A separable force with a repulsive part

(a) An s wave u(r), with u(0) = 0, has the energy ∫u′² − g(∫Au)² + h(∫Bu)², where A = e^(−r), B = e^(−4r), g = 36 and h = 24. Enclose its lowest energy E₀.
(b) As in (a), with h = 200.

Bounds are rounded outwards (lower ones down, upper ones up), and the test's values are rounded towards 1. Gaps and percentages come from the rounded numbers as printed.

(a) Dropping both positive terms, E₀ ≥ −g∫A² = −36(1/2) = −18. To keep the kinetic energy, let [·, ·] be the form of the inverse of κ² − d²/dr², so that [e^(−ar), e^(−br)] = 1/((a + b)(a + κ)(b + κ)). By Cauchy–Schwarz, E₀ ≥ −κ² exactly when g([A, A] − [A, B]²/(1/h + [B, B])) ≤ 1.

Without the repulsion, κ = 7/2 passes, as g[A, A] = 36(2/81) = 8/9 ≤ 1. So E₀ ≥ −49/4.

At κ = 10/3, [A, A] = 9/338, [A, B] = 9/1430 and [B, B] = 9/3872. The test gives 36(9/338 − (9/1430)²/(511/11616)) ≤ 0.927, so E₀ ≥ −100/9.

At κ = 3, [A, A] = 1/32, [A, B] = 1/140 and [B, B] = 1/392. The test gives 36(1/32 − (1/140)²/(13/294)) ≥ 1.083, so E₀ < −9.

So −11.12 ≤ E₀ ≤ −9.00, a gap of 21% of the binding energy. Numerically (uncertified) E₀ ≈ −10.030. On the same scale the lower bounds −18.00, −12.25 and −11.12 miss it by 79%, 22% and 11%, and the upper by 10%.

(b) Dropping both positive terms, E₀ ≥ −g∫A² = −36(1/2) = −18.

Without the repulsion, κ = 7/2 passes, as g[A, A] = 36(2/81) = 8/9 ≤ 1. So E₀ ≥ −49/4.

At κ = 11/4, [A, A] = 8/225, [A, B] = 16/2025 and [B, B] = 2/729. The test gives 36(8/225 − (16/2025)²/(1129/145800)) ≤ 0.99, so E₀ ≥ −121/16.

At κ = 8/3, [A, A] = 9/242, [A, B] = 9/1100 and [B, B] = 9/3200. The test gives 36(9/242 − (9/1100)²/(1/128)) ≥ 1.03, so E₀ < −64/9.

So −7.57 ≤ E₀ ≤ −7.11, a gap of 6.2% of the binding energy. Numerically (uncertified) E₀ ≈ −7.445. On the same scale the lower bounds −18.00, −12.25 and −7.57 miss it by 142%, 65% and 1.7%, and the upper by 4.5%.